Band minimum with Rashba spin–orbit coupling and a Zeeman term, in a square lattice with plane group p4gm

A spin-½ particle in the infinite plane has H = p² + 0.6 p₁σy − 0.6 p₂σx + 0.05 σz + V, where p₁ and p₂ are the components of −i∇ along ∇x and across it (on the side of ∇y), and

V = 3 C₁
C₁ = sin 2x sin y − sin x sin 2y

Lengths are in units of a/2π and energies of (2πħ/a)²/2m, for a square of side a. Reciprocal vectors G = (h, j) have integer entries, and |G|² = h² + j². Bound its least energy E₁ over all Bloch vectors.

Bounds are rounded outwards (lower ones down, upper ones up), and squared distances are rounded up. Percentages come from the printed numbers.

Term by term V ≥ −(3×2) = −6, and subdividing the cell proves V ≥ v = −4.62. First bound E₀, the least energy of p² + V, whose eigenfunction is positive and so fully symmetric.

function | t = p² | mean square
f₁ = 1 | 0 | 1
f₂ = cos x cos y | 2 | 1/4
f₃ = cos 2x + cos 2y | 4 | 1
f₄ = sin 2x sin y − sin x sin 2y | 5 | 1/2
f₅ = cos 3x cos y + cos x cos 3y | 10 | 1/2
f₆ = cos 4x + cos 4y | 16 | 1
f₇ = cos 3x cos 3y | 18 | 1/4
f₈ = cos 4x cos 2y + cos 2x cos 4y | 20 | 1/2

C₁f₁ = f₄
Vf₁ = 3 f₄
C₁f₄ = (1/2) f₁ − (1/2) f₂ − (1/4) f₃ + (1/2) f₅ − (1/4) f₆ − (1/2) f₇ + (1/4) f₈
Vf₄ = 1.5 f₁ − 1.5 f₂ − 0.75 f₃ + 1.5 f₅ − 0.75 f₆ − 1.5 f₇ + 0.75 f₈

Orthogonal to f₁ and f₄, p² + V ≥ t + v ≥ 2 − 4.62 = −2.62. So E = −2.833 is a lower bound if the Schur complement of p² + V − E on f₁ and f₄ is nonnegative. Each other function lowers that by at most the product of its couplings over t + v − E, which leaves [[a, b], [b, c]], with
a = 2.833
c = 3.9165 − 0.5625/0.213 − 0.5625/2.213 − 1.125/8.213 − 0.5625/14.213 − 0.5625/16.213 − 0.28125/18.213 ≥ 0.7947
b = 1.5
As a > 0 and ac ≥ b², E₀ ≥ −2.833. From above, f₁ + u f₄ has energy (3 u + 2.5 u²)/(1 + 0.5 u²), and u = −0.52 gives E₀ ≤ −0.778. More functions give −0.9143 ≤ E₀ ≤ −0.9142.

Without V the least energy is min [p² − √(0.36 p² + 0.0025)] = −349/3600, so E₁ ≥ −4.717. Multiplying the minimizing spinor plane wave by that eigenfunction gives E₁ ≤ E₀ − 349/3600 ≤ −1.011. Completing squares, H = (p₁ + 0.3σy)² + (p₂ − 0.3σx)² − 0.18 + 0.05σz + V. A gauge field, even a matrix one, can't bring the kinetic energy below that of the spinor's modulus, so this diamagnetic inequality gives E₁ ≥ E₀ − 0.18 − 0.05 ≥ −1.145. Or give a share s of p² to the spin terms and the rest to V, and add the two parts' least energies. These rows include the best of s = 0.1, 0.2, …, 0.9:

s | spin part ≥ | lattice part ≥ | E₁ ≥
0.1 | −0.901 | −1.012 | −1.913
0.3 | −0.303 | −1.268 | −1.571
0.5 | −0.184 | −1.647 | −1.831

V's symmetries, with the spin turned to match and time reversed for each reflection, leave 1/8 of the zone, a triangle with corners Γ = (0, 0), X = (1/2, 0) and M = (1/2, 1/2). Keep 354 spinor waves, and use H ≥ p² − 0.6 |p| − 4.67 on the rest, with |p| ≥ |G| − max |k|, in a Schur complement at energy 0.5, to get a lower matrix. Cut the domain into cells, and let μ be the lower matrix's least eigenvalue at k, which is at most the lowest band there. For any point c, μ − |k − c|² is concave in k, so its least value at the corners bounds the whole cell. With rounded entries, eight triangles give E₁ ≥ −1.067:

corners | μ there | c | squared distance to c | least difference
Γ, (1/4, 0), (1/8, 1/8) | −1.036, −1.052, −1.048 | (0.16, 0.02) | 0.026, 0.009, 0.013 | −1.062
(1/8, 1/8), (1/4, 0), (1/4, 1/8) | −1.048, −1.052, −1.052 | (0.2, 0.06) | 0.010, 0.007, 0.007 | −1.059
(1/8, 1/8), (1/4, 1/8), (1/4, 1/4) | −1.048, −1.052, −1.048 | (0.2, 0.17) | 0.008, 0.005, 0.009 | −1.057
(1/4, 0), (3/8, 1/8), (1/4, 1/4) | −1.052, −1.045, −1.048 | (0.25, 0.12) | 0.015, 0.016, 0.017 | −1.067
(1/4, 0), X, (3/8, 1/8) | −1.052, −1.027, −1.045 | (0.32, 0.02) | 0.006, 0.033, 0.015 | −1.060
(1/4, 1/4), (3/8, 1/8), (1/2, 1/4) | −1.048, −1.045, −1.011 | (0.31, 0.19) | 0.008, 0.009, 0.040 | −1.056
(1/4, 1/4), (1/2, 1/4), M | −1.048, −1.011, −0.973 | (0.3, 0.3) | 0.005, 0.043, 0.080 | −1.054
(3/8, 1/8), X, (1/2, 1/4) | −1.045, −1.027, −1.011 | (0.4, 0.1) | 0.002, 0.020, 0.033 | −1.047

Ritz's value at about (0.277, 0), found by the bisection below, gives E₁ ≤ −1.051472. The slack is the distance to the best upper bound, as a share of E₀ − E₁ ≈ 0.137. Now bisect the worst cell repeatedly, each half keeping its parent's bound if that is better. Here the corner values and distances aren't rounded.

method | E₁ ≥ | slack | time
diamagnetic | −1.145 | 68% | –
sharing, s = 0.3 | −1.571 | 379% | –
one triangle | −1.132 | 59% | 0.2 s
eight triangles | −1.066 | 11% | 1.9 s
30 triangles | −1.0529 | 1.0% | 7.1 s
120 triangles | −1.051482 | 0.0073% | 34 s

So −1.051482 ≤ E₁ ≤ −1.051472. At Γ the band is at least −1.036, so the minimum isn't there. The spin terms gain between 1.41 and 1.42 times what they do without V. At other couplings:

spin–orbit terms times | E₀ − E₁ | without V | a near-best k
0.5 | [0.066, 0.067] | 0.050 | (0, 0)
1 | [0.137, 0.138] | 0.097 | (0.28, 0)
1.5 | [0.291, 0.292] | 0.206 | (0.47, 0)